Entropy of polydisperse hard rods on the square lattice

Each edge of the infinite square lattice is empty (0) or carries a bond (1). A vertex has Boltzmann weight 1 with no bond, one bond or two bonds in line; and is otherwise forbidden. Bound κ = lim Z^(1/N), where Z sums these weights on a rectangle of N vertices, with the outgoing edges free. The entropy per vertex is ln κ.

Bounds are rounded outwards (lower ones down, upper ones up), and the gaps between them come from the printed numbers.

Let λₙ and μₙ be the growth factors of Z per row on an open strip and on a cylinder, with rows of n vertices. Building Z column by column instead uses a matrix S that is symmetric, because the weights are mirror symmetric. Rayleigh's principle for S, with half of a strip as trial vector, gives κ^(n−m) ≥ λₙ/λₘ for even m < n, and tr Sⁿ gives κⁿ ≤ μₙ for even n (Calkin–Wilf).

Each growth factor is the top eigenvalue of a transfer matrix T, in which a row stands for the n edges that lead to the next. Rows equivalent under spatial symmetry form one class, as do those joined by a slash, which continue alike. Entry (i, j) sums the weights of all rows of class j that can follow one of class i. Rows that are forbidden, or that nothing can follow, are left out.

With no vertices a row is one free edge, so λ₀ = 2.
Strip of 1, on 0, 1: T = [4 1; 1 1], so λ₁ = (5 + √13)/2 ≈ 4.3028.
Strip of 2, on 00, 01, 11: T = [8 4 1; 2 3 1; 1 2 1] has the characteristic factor x³ − 12x² + 24x − 5, so λ₂ ≈ 9.5389.
Cylinder of 2, joined both ways round, on 00, 01, 11: T = [4 2 1; 1 2 1; 1 2 1] has the characteristic factor x² − 7x + 9, so μ₂ = (7 + √13)/2 ≈ 5.3028.
Strip of 3, on 000, 001, 010, 011, 101/111: T = [16 8 4 4 2; 4 5 2 3 2; 4 4 4 4 2; 2 3 2 3 2; 1 2 1 2 2] maps (46, 16, 17, 10, 6) to (984, 340, 368, 216, 127), so 127/6 ≤ λ₃ ≤ 368/17. Numerically, λ₃ ≈ 21.400.
Cylinder of 3, on 000, 001, 011/111: T = [8 6 4; 2 4 4; 1 3 4] has the characteristic factor x² − 12x + 4, so μ₃ = 6 + 4√2 ≈ 11.657.
Strip of 4, on 0000, 0001, 0010, 0011, 0101/0111, 0110, 1001, 1011/1111: T = [32 16 16 8 8 4 2 3; 8 10 6 5 6 2 2 3; 8 6 12 6 8 4 1 3; 4 5 6 5 6 2 1 3; 2 3 4 3 6 2 1 3; 4 4 8 4 8 4 1 3; 2 4 2 2 4 1 2 3; 1 2 2 2 4 1 1 3] maps (49, 17, 19, 11, 7, 12, 6, 4) to (2360, 821, 910, 534, 342, 582, 290, 201), so 910/19 ≤ λ₄ ≤ 201/4. Numerically, λ₄ ≈ 48.226.
Cylinder of 4, on 0000, 0001, 0011, 0101/0111/1111: T = [16 16 8 7; 4 9 6 7; 2 6 5 7; 1 4 4 7] maps (51, 21, 14, 10) to (1334, 547, 368, 261), so 547/21 ≤ μ₄ ≤ 368/14. Numerically, μ₄ ≈ 26.135.
Strip of 5, on 00000, 00001, 00010, 00011, 00100, 00101/00111, 00110, 01001, 01010/01110, 01011/01101/01111, 10001, 10011, 10101/10111/11011/11111: T = [64 32 32 16 16 16 16 8 8 12 4 4 5; 16 20 12 10 4 10 6 6 4 9 4 4 5; 16 12 20 10 8 12 12 6 8 12 2 3 5; 8 10 10 9 4 10 6 4 4 9 2 3 5; 16 8 16 8 16 16 16 4 8 12 1 2 5; 4 5 6 5 4 10 6 3 4 9 1 2 5; 8 6 12 6 8 12 12 4 8 12 1 2 5; 4 6 6 4 2 6 4 5 4 9 2 3 5; 4 4 8 4 4 8 8 4 8 12 1 2 5; 2 3 4 3 2 6 4 3 4 9 1 2 5; 4 8 4 4 1 4 2 4 2 6 4 4 5; 2 4 3 3 1 4 2 3 2 6 2 3 5; 1 2 2 2 1 4 2 2 2 6 1 2 5] maps (195, 68, 76, 45, 78, 29, 50, 27, 32, 19, 24, 16, 11) to (21235, 7420, 8275, 4865, 8455, 3194, 5425, 2939, 3487, 2054, 2603, 1729, 1210), so 1729/16 ≤ λ₅ ≤ 3194/29. Numerically, λ₅ ≈ 108.85.
Cylinder of 6, on 000000, 000001, 000011, 000101/000111, 001001, 001011/001111, 010101/010111/011011/011111/111111: T = [64 96 48 48 12 36 18; 16 44 28 34 8 30 18; 8 28 21 28 6 27 18; 4 17 14 22 5 24 18; 4 16 12 20 6 24 18; 2 10 9 16 4 21 18; 1 6 6 12 3 18 18] maps (34, 14, 9, 6, 6, 4, 3) to (4510, 1838, 1219, 812, 774, 547, 388), so 774/6 ≤ μ₆ ≤ 547/4. Numerically, μ₆ ≈ 132.99.

Each eigenvalue lies between a Rayleigh quotient and the largest ratio (Tv)ᵢ/vᵢ of a positive vector (Collatz–Wielandt), and what follows uses those enclosures unrounded, or the exact values. The table skips some odd n, takes the best m, and gives the least gap so far in ln κ over the entropy, Δ ≈ 0.815 per vertex.
n | m | κ ≥ | κ ≤ | gap/Δ | time
1 | 0 | 2.1513 | – | – | <0.01 s
2 | 0 | 2.1839 | 2.3028 | 6.5% | <0.01 s
3 | 2 | 2.2434 | – | 3.2% | <0.01 s
4 | 2 | 2.2484 | 2.2611 | 0.69% | <0.01 s
5 | 4 | 2.2571 | – | 0.22% | <0.01 s
6 | 4 | 2.2577 | 2.2593 | 0.087% | <0.01 s
8 | 6 | 2.25898 | 2.25917 | 0.010% | <0.01 s
10 | 8 | 2.259132 | 2.259155 | 0.0012% | 0.01 s
12 | 10 | 2.2591509 | 2.2591537 | 0.00015% | 0.04 s
14 | 12 | 2.25915321 | 2.25915355 | 1.8×10⁻⁵% | 0.1 s
16 | 14 | 2.259153498 | 2.259153540 | 2.3×10⁻⁶% | 0.5 s

The trial vector may also weight the states 0, 1 along each side of the strip: (2, 1) lifts √(λ₂/λ₀) from 2.1839 to 2.2510, and (2, 1) lifts √(λ₄/λ₂) from 2.248490 to 2.259105.

Altogether 0.814990184 ≤ ln κ ≤ 0.814990204. With activities exp(∓0.0005/2) for state 1, μ₁₆ gives κ ≤ 2.258897637 and κ ≤ 2.259409495. By convexity, with κ ≥ 2.259153498, its share ρ of the edges obeys 0.226523 ≤ ρ ≤ 0.226619.